Order of two Bloch levels at Γ in a simple cubic lattice with space group Pn3̄m

A particle in the infinite continuum has H = −∇² + V, with

V = 1.5 C₁ + C₂
C₁ = cos x cos y cos z
C₂ = sin 2x sin 2y cos z + cyclic

Lengths are in units of a/2π and energies of (2πħ/a)²/2m, for a cube of side a. Reciprocal vectors G = (h, j, l) have integer entries, and |G|² = h² + j² + l².

At Bloch vector k = (0, 0, 0), sector A is odd under (x, y, z) → (−z + π, y, −x + π), (−x, y + π, z + π) and (x + π, −y, z + π). Sector B is even under (x + π, y + π, −z) and (−y + π, −x + π, z), and odd under (−x, y + π, z + π). Bound their lowest levels, E_A and E_B, and Δ = E_B − E_A. “+ cyclic” adds the two images, under x → y → z → x, of all the terms before it in its sum.

Bounds and percentage ranges are rounded outwards (lower limits down, upper ones up), and each term in a sum's upper bound is rounded up. Percentages and bounds on Δ come from the printed numbers.

Term by term V ≥ −(1.5×1 + 1×3) = −4.5, and subdividing the cell proves V ≥ v = −3.

Sector A has symmetrized waves of kinetic energy 1, 5, 5, …, of which four are needed.

function | kinetic energy t | mean square
f₁ = sin x − sin z | 1 | 1
f₂ = sin 2x cos y cos z − cos x cos y sin 2z | 6 | 1/4
f₃ = cos 3x sin 2y cos z − cos x sin 2y cos 3z | 14 | 1/4
f₄ = cos 3x cos y sin 2z − sin 2x cos y cos 3z | 14 | 1/4

C₁f₁ = (1/2) f₂
C₂f₁ = −(1/2) f₂ − (1/2) f₃ − (1/2) f₄
Vf₁ = 0.25 f₂ − 0.5 f₃ − 0.5 f₄

So f₁ has energy θ = 1, and squared couplings (after normalization) w₂ = 0.25²/4 = 0.015625, w₃ = 0.5²/4 = 0.0625 and w₄ = 0.5²/4 = 0.0625. W = V − v is nonnegative with mean 3 in f₁, so Cauchy–Schwarz gives W ≥ |Wf₁⟩⟨Wf₁|/⟨f₁, Wf₁⟩ (Aronszajn). This rank-one term lifts the lowest level of −∇² + v from −2 to at least E, for any E between that and the next level, 2, at which Σ w/(t + v − E) ≤ 3²/(E + 2) − 3. At E = 0.979 the left side is 0.015625/2.021 + 0.125/10.021 ≤ 0.0078 + 0.0125 = 0.0203 and the right is at least 0.0211, so E_A ≥ 0.979. V averages 0 in f₃, so f₁ + u f₃ has energy (1 − 0.25 u + 3.5 u²)/(1 + 0.25 u²), and u = 0.038 gives E_A ≤ 0.996.

Sector B starts at t = 1, 2, 3, …, of which seven are needed.

function | t | mean square
g₁ = cos z | 1 | 1/2
g₂ = cos x cos y | 2 | 1/4
g₃ = sin 2x cos y sin z + cos x sin 2y sin z | 6 | 1/4
g₄ = cos x cos y cos 2z | 6 | 1/8
g₅ = sin 2x sin 2y | 8 | 1/4
g₆ = sin 2x sin 2y cos 2z | 12 | 1/8
g₇ = sin 2x cos y sin 3z + cos x sin 2y sin 3z | 14 | 1/4

C₁g₁ = (1/2) g₂ + (1/2) g₄
C₂g₁ = (1/2) g₃ + (1/2) g₅ + (1/2) g₆ + (1/2) g₇
Vg₁ = 0.75 g₂ + 0.5 g₃ + 0.75 g₄ + 0.5 g₅ + 0.5 g₆ + 0.5 g₇

Here θ = 1, and w₂ = 0.75²/2 = 0.28125, w₃ = 0.5²/2 = 0.125, w₄ = 0.75²/4 = 0.140625, w₅ = 0.5²/2 = 0.125, w₆ = 0.5²/4 = 0.0625 and w₇ = 0.5²/2 = 0.125. Now W has mean 3, and E = −1.05 lies between −2 and −1. The sum is 0.28125/0.05 + 0.265625/4.05 + 0.125/6.05 + 0.0625/10.05 + 0.125/12.05 ≤ 5.625 + 0.066 + 0.021 + 0.007 + 0.011 = 5.730, against 3²/0.95 − 3 ≥ 6.473, so E_B ≥ −1.05. V averages 0 in g₂, so g₁ + u g₂ has energy (1 + 0.75 u + u²)/(1 + 0.5 u²), and u = −0.61 gives E_B ≤ 0.78.

So far −2.046 ≤ Δ ≤ −0.199, which already puts B lower. Now let P project on a sector's n functions of least kinetic energy, listed above or not. Ritz's upper bound ignores the rest. Schur's lower bound keeps the couplings to them, but lowers V to −3 among them. Aronszajn's lowers W = V + 3 ≥ 0 to WP(PWP)⁻¹PW, and also bounds the second level, which Temple's inequality needs.

sector | n | Ritz (upper) | Schur | Aronszajn | Temple | (upper − best lower)/splitting | time
A | 1 | 1.000 | 0.979 | 0.979 | 0.859 | 6.5% | 4 ms
A | 4 | 1.000 | 0.979 | 0.980 | 0.929 | 6.1% | 4 ms
A | 11 | 0.997 | 0.984 | 0.984 | 0.964 | 4.0% | 5 ms
A | 25 | 0.987065 | 0.987032 | 0.987032 | 0.986870 | 0.010% | 6 ms
A | 56 | 0.9870377 | 0.9870359 | 0.9870359 | 0.9870201 | 0.00055% | 13 ms
B | 1 | 1.00 | −1.14 | −1.05 | no bound | 630% | 5 ms
B | 3 | 0.77 | 0.57 | 0.58 | −0.02 | 58% | 4 ms
B | 7 | 0.704 | 0.644 | 0.647 | 0.402 | 18% | 5 ms
B | 17 | 0.675 | 0.658 | 0.659 | 0.550 | 4.9% | 6 ms
B | 40 | 0.661643 | 0.661541 | 0.661543 | 0.659793 | 0.031% | 10 ms
B | 88 | 0.66155135 | 0.66155065 | 0.66155065 | 0.66152955 | 0.00022% | 22 ms

Hence −0.32548705 ≤ Δ ≤ −0.32548455, and B is lower. Among all the levels at this k (uncertified), E_A is shared by bands 6 and 7 and E_B is shared by bands 2 to 4.

First-order perturbation theory gives Δ = 0, missing the splitting. Second order gives 1 − 0.015625/5 − 0.125/13 ≈ 0.98726 for A, which is provably too high, by 0.068% to 0.069% of |Δ|. For B it gives 1 − 0.28125/1 − 0.265625/5 − 0.125/7 − 0.0625/11 − 0.125/13 ≈ 0.63247, which is provably too low, by about 8.9% of |Δ|.

Against E_A ≈ 0.98704, at n = 11 the Ritz value, 0.99686, is 0.00982 too high and the Schur bound, 0.98413, is 0.00291 too low. The omitted part of the state has mean kinetic energy 14.03 and mean potential −0.1 (uncertified), where the bound assumes −3. Giving every omitted function the least of their kinetic energies, 14, leaves the Schur bound at 0.98413. Using the floor −4.5 instead makes the Schur bound 0.98187, which multiplies its error by 1.8.